Low levels of a potential that changes its power in four dimensions, bounded by tangent power laws

In the continuum in four dimensions, H = −∇² + V(r) (ħ = 1, mass ½), with V(r) = 30√(1 + r⁴). A level (n,ℓ) has n radial nodes and angular momentum ℓ. Bound (0,0), (0,1), (1,0), (0,2), (1,1), (1,2), (2,1), (1,3) and (3,0), with errors relative to each level's kinetic energy.

Bounds are rounded outwards (lower ones down, upper ones up). Errors and gaps come from the printed numbers.

Here V′ = 60r³/√(1 + r⁴) is positive, and V″ = 60r²(3 + r⁴)/(1 + r⁴)^(3/2). If V is a convex function of h(r), each tangent c + a h lies below V and bounds every level from below, by min–max. Concavity gives upper bounds. Any contact radius t is valid. The tables round the best t, and give the tangent's a and c, the level in the potential a h, and the bound that results. Errors are measured from the middle of the node count's intervals, in the last table.

For h = r², rV″ − V′ = 120r³/(1 + r⁴)^(3/2) is positive, so V is convex in h. Then a = 30t²/√(1 + t⁴) and c = 30/√(1 + t⁴). The oscillator gives E ≥ c + M√a, with M = 4n + 2ℓ + 4. This is best where t³V′ = 60t⁶/√(1 + t⁴) equals 0.5M².
level | M | t | a | c | level of a h | lower | error
(0,0) | 4 | 0.73 | 14.10871 | 26.47535 | 15.02463 | 41.49 | 14%
(0,1) | 6 | 0.85 | 17.57 | 24.32 | 25.15 | 49.4 | 9.2%
(1,0) | 8 | 0.95 | 20.10 | 22.27 | 35.87 | 58.1 | 14%
(0,2) | 8 | 0.95 | 20.10 | 22.27 | 35.87 | 58.1 | 6.0%
(1,1) | 10 | 1.03 | 21.83 | 20.58 | 46.72 | 67.3 | 11%
(1,2) | 12 | 1.11 | 23.293 | 18.91 | 57.92 | 76.8 | 8.5%
(2,1) | 14 | 1.19 | 24.506 | 17.31 | 69.30 | 86.6 | 9.7%
(1,3) | 14 | 1.19 | 24.506 | 17.31 | 69.30 | 86.6 | 6.6%
(3,0) | 16 | 1.26 | 25.38 | 15.99 | 80.61 | 96.6 | 9.7%

For h = r⁴, rV″ − 3V′ = −120r⁷/(1 + r⁴)^(3/2) is negative, so V is concave in h. Then a = 15/√(1 + t⁴) and c = 15(2 + t⁴)/√(1 + t⁴). By scaling, E ≤ c + ε a^(1/3), where ε is a node-count bound for −∇² + r⁴.
level | ε | t | a | c | level of a h | upper | error
(0,0) | 5.3943 | 0.75 | 13.074 | 30.284 | 12.708 | 43.00 | 4.8%
(0,1) | 8.9281 | 0.87 | 11.960 | 30.773 | 20.418 | 51.20 | 4.7%
(1,0) | 13.812 | 0.99 | 10.71 | 31.72 | 30.45 | 62.2 | 8.0%
(0,2) | 12.844 | 0.96 | 11.030 | 31.429 | 28.591 | 60.02 | 4.5%
(1,1) | 18.311 | 1.07 | 9.8676 | 32.67 | 39.27 | 72.0 | 8.7%
(1,2) | 23.032 | 1.15 | 9.047 | 33.92 | 47.99 | 82.0 | 9.1%
(2,1) | 28.963 | 1.24 | 8.178 | 35.69 | 58.35 | 94.1 | 11%
(1,3) | 27.964 | 1.23 | 8.271 | 35.47 | 56.55 | 92.1 | 9.1%
(3,0) | 34.923 | 1.32 | 7.467 | 37.60 | 68.26 | 105.9 | 13%

A validated node count gives the true levels. They are shown with the gap between the best bounds above, the uncertified kinetic energy and mean radius, and the local power 1 + rV″/V′ there:
level | E between | envelope gap | ⟨T⟩ | ⟨r⟩ | power
(0,0) | 42.616 and 42.617 | 19% | 8.04 | 0.669 | 3.67
(0,1) | 50.589 and 50.590 | 14% | 13.0 | 0.803 | 3.41
(1,0) | 60.70 and 60.71 | 22% | 18.8 | 0.836 | 3.34
(0,2) | 59.197 and 59.198 | 11% | 18.2 | 0.912 | 3.18
(1,1) | 69.90 and 69.91 | 19% | 24.2 | 0.944 | 3.11
(1,2) | 79.30 and 79.31 | 18% | 29.5 | 1.04 | 2.92
(2,1) | 90.04 and 90.05 | 21% | 35.4 | 1.08 | 2.85
(1,3) | 88.91 and 88.92 | 16% | 35.0 | 1.12 | 2.78
(3,0) | 100.57 and 100.58 | 23% | 41.0 | 1.12 | 2.78

Of the eight steps between these levels in order of energy, the envelopes prove (0,0) < (0,1), (0,1) < (0,2), (1,0) < (1,1), (1,1) < (1,2), (1,2) < (1,3) and (2,1) < (3,0).